Mean-field theory and entanglement in the transverse-field Ising model on a graph of five sites and seven bonds

Each site has a spin ½ with Pauli matrices X, Y, Z, and a string is a product of these. Is the lowest energy of a product of single-site states also a lower bound on the lowest eigenvalue E₀?
  (a) H = 3Z₁Z₂ − Z₁Z₃ − Z₁Z₄ + 3Z₂Z₅ − Z₃Z₄ − Z₃Z₅ − Z₄Z₅ − 5X₁ − 5X₂ − 3X₃ − 3X₄ − 5X₅
  (b) H = −Z₁Z₂ − Z₁Z₃ − Z₁Z₄ − Z₂Z₅ − Z₃Z₄ − Z₃Z₅ − Z₄Z₅ − 4X₁ − 4X₂ − 4X₃ − 4X₄ − 4X₅

Bounds are rounded outwards (lower ones down, upper ones up). Percentages come from the rounded numbers as printed.

(a) Such a product, with Bloch vectors (xᵢ, yᵢ, zᵢ), has the energy E = 3z₁z₂ − z₁z₃ − z₁z₄ + 3z₂z₅ − z₃z₄ − z₃z₅ − z₄z₅ − 5x₁ − 5x₂ − 3x₃ − 3x₄ − 5x₅. Each vector has length at most 1, so with one Lagrange multiplier for each site,
  L = 6(x₁² + z₁²) + 6(x₂² + z₂²) + 4(x₃² + z₃²) + 4(x₄² + z₄²) + 6(x₅² + z₅²) ≤ 26,
and completing the squares gives
  2E + L + 17 = (1/4)(4x₃ − 3)² + (1/4)(4x₄ − 3)² + (1/6)(6x₁ − 5)² + (1/6)(6x₂ − 5)² + (1/6)(6x₅ − 5)² + (3/2)(z₁ + 2z₂ + z₅)² + (1/4)(−z₁ + 4z₃ − z₄ − z₅)² + (5/12)(−z₁ + 3z₄ − z₅)² + (1/138)(23z₁ − 13z₅)² + (60/23)z₅².
So every product of single-site states, and every mixture of them, has E ≥ −(26 + 17)/2 = −43/2 = −21.5.

Now allow entanglement, and take these blocks side by side (unnormalized, with Z = 1 on ↑):
  4|↑↑↑⟩ + 5|↑↑↓⟩ + 7|↑↓↑⟩ + 5|↑↓↓⟩ + 5|↓↑↑⟩ + 7|↓↑↓⟩ + 5|↓↓↑⟩ + 4|↓↓↓⟩ on sites 1, 2 and 5, with ⟨X₁⟩ = ⟨X₅⟩ = 22/23, ⟨Z₁⟩ = ⟨Z₅⟩ = 0, ⟨X₂⟩ = 106/115, ⟨Z₁Z₂⟩ = ⟨Z₂Z₅⟩ = −33/115
  5|↑↑⟩ + 4|↑↓⟩ + 4|↓↑⟩ + 5|↓↓⟩ on sites 3 and 4, with ⟨X₃⟩ = ⟨X₄⟩ = 40/41, ⟨Z₃⟩ = ⟨Z₄⟩ = 0, ⟨Z₃Z₄⟩ = 9/41
A term's mean is the product of its parts' means in the blocks. This gives ⟨H⟩ = 3·(−33/115) + 3·(−33/115) − 9/41 − 5·(22/23) − 5·(106/115) − 3·(40/41) − 3·(40/41) − 5·(22/23) ≤ −21.9688. That is 2.2% deeper than the bound on products. So mean-field theory gives no lower bound, and every ground state is entangled.

On any set of mutually anticommuting strings P, Σ⟨P⟩² ≤ 1, because the operator Σ⟨P⟩P has the mean Σ⟨P⟩² and squares to that same number. These inequalities can be added with weights. The weighted sets
  5 × {Z₁Z₂, X₁}
  4 × {Z₁Z₂, X₂}
  3 × {Z₁Z₃, X₁}
  3 × {Z₁Z₄, X₄}
  3 × {Z₃Z₄, X₃}
  4 × {Z₂Z₅, X₂}
  6 × {Z₂Z₅, X₅}
  2 × {Z₃Z₅, X₃}
  1 × {Z₃Z₅, X₅}
  2 × {Z₄Z₅, X₄}
  1 × {Z₄Z₅, X₅}
add up to 9⟨Z₁Z₂⟩² + 3⟨Z₁Z₃⟩² + 3⟨Z₁Z₄⟩² + 10⟨Z₂Z₅⟩² + 3⟨Z₃Z₄⟩² + 3⟨Z₃Z₅⟩² + 3⟨Z₄Z₅⟩² + 8⟨X₁⟩² + 8⟨X₂⟩² + 5⟨X₃⟩² + 5⟨X₄⟩² + 8⟨X₅⟩² ≤ 34. By Cauchy–Schwarz, with each squared coupling divided by its coefficient in that sum,
  ⟨H⟩² ≤ 34·(9/9 + 1/3 + 1/3 + 9/10 + 1/3 + 1/3 + 1/3 + 25/8 + 25/8 + 9/5 + 9/5 + 25/8) = 6749/12,
so all states have ⟨H⟩ ≥ −23.7154.

Hence −23.7154 ≤ E₀ ≤ −21.9688, a gap of 8.0% of the trial energy's depth below the spectrum's mean (at 0). Numerically (uncertified) E₀ ≈ −22.3973, so the lower bound has 75% of the slack.

(b) Here E = −z₁z₂ − z₁z₃ − z₁z₄ − z₂z₅ − z₃z₄ − z₃z₅ − z₄z₅ − 4x₁ − 4x₂ − 4x₃ − 4x₄ − 4x₅. With
  L = 4(x₁² + z₁²) + 4(x₂² + z₂²) + 4(x₃² + z₃²) + 4(x₄² + z₄²) + 4(x₅² + z₅²) ≤ 20,
we have
  2E + L + 20 = 4(x₁ − 1)² + 4(x₂ − 1)² + 4(x₃ − 1)² + 4(x₄ − 1)² + 4(x₅ − 1)² + (1/4)(−z₁ + 4z₂ − z₅)² + (1/4)(−z₁ + 4z₃ − z₄ − z₅)² + (5/12)(−z₁ + 3z₄ − z₅)² + (1/444)(37z₁ − 11z₅)² + (104/37)z₅².
So every product of single-site states has E ≥ −(20 + 20)/2 = −20.

Now allow entanglement, and take these blocks side by side:
  |↑↑⟩ + |↑↓⟩ + |↓↑⟩ + |↓↓⟩ on sites 1 and 2, with ⟨X₁⟩ = ⟨X₂⟩ = 1, ⟨Z₁⟩ = ⟨Z₂⟩ = ⟨Z₁Z₂⟩ = 0
  4|↑↑↑⟩ + 3|↑↑↓⟩ + 3|↑↓↑⟩ + 3|↑↓↓⟩ + 3|↓↑↑⟩ + 3|↓↑↓⟩ + 3|↓↓↑⟩ + 4|↓↓↓⟩ on sites 3, 4 and 5, with ⟨X₃⟩ = ⟨X₄⟩ = ⟨X₅⟩ = 42/43, ⟨Z₃⟩ = ⟨Z₄⟩ = ⟨Z₅⟩ = 0, ⟨Z₃Z₄⟩ = ⟨Z₃Z₅⟩ = ⟨Z₄Z₅⟩ = 7/43
This gives ⟨H⟩ = −7/43 − 7/43 − 7/43 − 4 − 4 − 4·(42/43) − 4·(42/43) − 4·(42/43) = −869/43 ≤ −20.2093. That is 1.0% deeper than the bound on products, so the ground state is entangled.

The weighted sets
  2 × {Z₁Z₂, X₁}
  3 × {Z₁Z₂, X₂}
  5 × {Z₁Z₃, X₁}
  5 × {Z₁Z₄, X₄}
  5 × {Z₃Z₄, X₃}
  4 × {Z₂Z₅, X₂}
  1 × {Z₂Z₅, X₅}
  2 × {Z₃Z₅, X₃}
  3 × {Z₃Z₅, X₅}
  2 × {Z₄Z₅, X₄}
  3 × {Z₄Z₅, X₅}
add up to 5⟨Z₁Z₂⟩² + 5⟨Z₁Z₃⟩² + 5⟨Z₁Z₄⟩² + 5⟨Z₂Z₅⟩² + 5⟨Z₃Z₄⟩² + 5⟨Z₃Z₅⟩² + 5⟨Z₄Z₅⟩² + 7⟨X₁⟩² + 7⟨X₂⟩² + 7⟨X₃⟩² + 7⟨X₄⟩² + 7⟨X₅⟩² ≤ 35. By Cauchy–Schwarz,
  ⟨H⟩² ≤ 35·(1/5 + 1/5 + 1/5 + 1/5 + 1/5 + 1/5 + 1/5 + 16/7 + 16/7 + 16/7 + 16/7 + 16/7) = 449,
so all states have ⟨H⟩ ≥ −√449 ≥ −21.1897.

Hence −21.1897 ≤ E₀ ≤ −20.2093, a gap of 4.9% of the trial energy's depth below the spectrum's mean (at 0). Numerically E₀ ≈ −20.5064, so the lower bound has 70% of the slack.